Replacing an exponential by a rational function for a Gaussian well on the line

(a) A particle on the line has H = −d²/dx² + V with V = −6e^(−x²) (ħ²/2m = 1). E₀ is its lowest energy. Enclose E₀ using only rational arithmetic for the lower bound.
(b) As in (a), with V = −20e^(−x²).
(c) As in (a), with V = −80e^(−x²).

Bounds are rounded outwards (lower ones down, upper ones up). Gaps and percentages come from the rounded numbers as printed.

(a) The ground state has no node, so work among even states.

For real W(x), integrating ‖ψ′ + Wψ‖² by parts gives H = A†A + U, with A = d/dx + W and U = V + W′ − W² (W(0) = 0 leaves no boundary term). As A†A ≥ 0, E₀ ≥ inf U, and a number lies under U if the difference can be written with no negative term. Cutting the series of e^(x²) makes the well deeper, so V may be replaced by a rational function under it.

With V ≥ −6/(1 + x²) and W = 11x/(3(x² + 2)),
  W′ − W² = −22(7x² − 3)/(9(x² + 2)²)
  (x² + 1)(x² + 2)²(U + 1328/315) = 1328x⁶/315 − 128x⁴/63 − 16x²/315 + 62/315 = (x² − 1/3)²(1328x²/315 + 736/945) + 134/1215 ≥ 0
so E₀ ≥ −1328/315 > −4.216.

With V ≥ −6/(1 + x² + x⁴/2) and W = 4x/(x² + 2),
  W′ − W² = −4(5x² − 2)/(x² + 2)²
  (x² + 2)²(x⁴ + 2x² + 2)(U + 41/10) = 41x⁸/10 + 23x⁶/5 + 67x⁴/5 − 32x²/5 + 4/5 = (64/5)(x² − 1/4)² + 41x⁸/10 + 23x⁶/5 + 3x⁴/5 ≥ 0
so E₀ ≥ −41/10 = −4.1.

With V ≥ −6/(1 + x² + x⁴/2 + x⁶/6) and W = 31x/(4(x² + 4)),
  W′ − W² = −31(35x² − 16)/(16(x² + 4)²)
  (x² + 4)²(x⁶ + 3x⁴ + 6x² + 6)(U + 65/16) = 65x¹⁰/16 − 185x⁸/8 + 231x⁶/16 + 129x⁴/2 + 609x²/8 = x²(x² − 4)²(65x⁴/16 + 75x²/8 + 381/1456) + (2200/91)x²(x² − 69/40)² ≥ 0
so E₀ ≥ −65/16 > −4.063.

Upper bound. With the true V, ψ = e^(−ax²/2) has ⟨H⟩ = a/2 − 6(a/(a + 1))^(1/2), least near a = 1.74. For a = 5/3, E₀ ≤ 5/6 − 6(5/8)^(1/2) = 5/6 − 3√10/2 < −3.910.

So −4.063 ≤ E₀ ≤ −3.910, a gap of 18% of the kinetic energy (0.850). Numerically (uncertified) E₀ ≈ −3.9274. On the same scale the lower bounds −4.216, −4.100 and −4.063 miss it by 34%, 20% and 16%, and the upper by 2.0%.

(b) With V ≥ −20/(1 + x²) and W = 15x/(2(x² + 2)),
  W′ − W² = −15(17x² − 4)/(4(x² + 2)²)
  (x² + 1)(x² + 2)²(U + 65/4) = 65x⁶/4 − 5x⁴/2 + 5x²/4 = (5/4)x²(x² − 1)² + 15x⁶ ≥ 0
so E₀ ≥ −65/4 = −16.25.

With V ≥ −20/(1 + x² + x⁴/2) and W = 8x/(x² + 2),
  W′ − W² = −8(9x² − 2)/(x² + 2)²
  (x² + 2)²(x⁴ + 2x² + 2)(U + 129/8) = 129x⁸/8 + 99x⁶/4 + 231x⁴/4 − 14x² + 1 = 49(x² − 1/7)² + 129x⁸/8 + 99x⁶/4 + 35x⁴/4 ≥ 0
so E₀ ≥ −129/8 = −16.125.

Upper bound. With the true V, ψ = e^(−ax²/2) has ⟨H⟩ = a/2 − 20(a/(a + 1))^(1/2), least near a = 3.74. For a = 11/3, E₀ ≤ 11/6 − 20(11/14)^(1/2) = 11/6 − 10√154/7 < −15.894.

So −16.125 ≤ E₀ ≤ −15.894, a gap of 12% of the kinetic energy (1.86). Numerically (uncertified) E₀ ≈ −15.9053. On the same scale the lower bounds −16.250 and −16.125 miss it by 19% and 12%, and the upper by 0.61%.

(c) With V ≥ −80/(1 + x²) and W = 33x/(2(x² + 2)),
  W′ − W² = −33(35x² − 4)/(4(x² + 2)²)
  (x² + 1)(x² + 2)²(U + 431/6) = 431x⁶/6 − 115x⁴/12 − 13x²/12 + 1/3 = (x² − 1/6)²(431x²/6 + 12) + 85x⁴/36 + 199x²/216 ≥ 0
so E₀ ≥ −431/6 > −71.8334.

With V ≥ −80/(1 + x² + x⁴/2) and W = 17x/(x² + 2),
  W′ − W² = −34(3x + 1)(3x − 1)/(x² + 2)²
  (x² + 2)²(x⁴ + 2x² + 2)(U + 215/3) = 215x⁸/3 + 124x⁶ + 796x⁴/3 − 112x²/3 + 4/3 = (784/3)(x² − 1/14)² + 215x⁸/3 + 124x⁶ + 4x⁴ ≥ 0
so E₀ ≥ −215/3 > −71.6667.

Upper bound. With the true V, ψ = e^(−ax²/2) has ⟨H⟩ = a/2 − 80(a/(a + 1))^(1/2), least near a = 8.21. For a = 8, E₀ ≤ 4 − 80(8/9)^(1/2) = 4 − 160√2/3 < −71.4247.

So −71.6667 ≤ E₀ ≤ −71.4247, a gap of 5.9% of the kinetic energy (4.09). Numerically (uncertified) E₀ ≈ −71.43227. On the same scale the lower bounds −71.8334 and −71.6667 miss it by 9.8% and 5.7%, and the upper by 0.19%.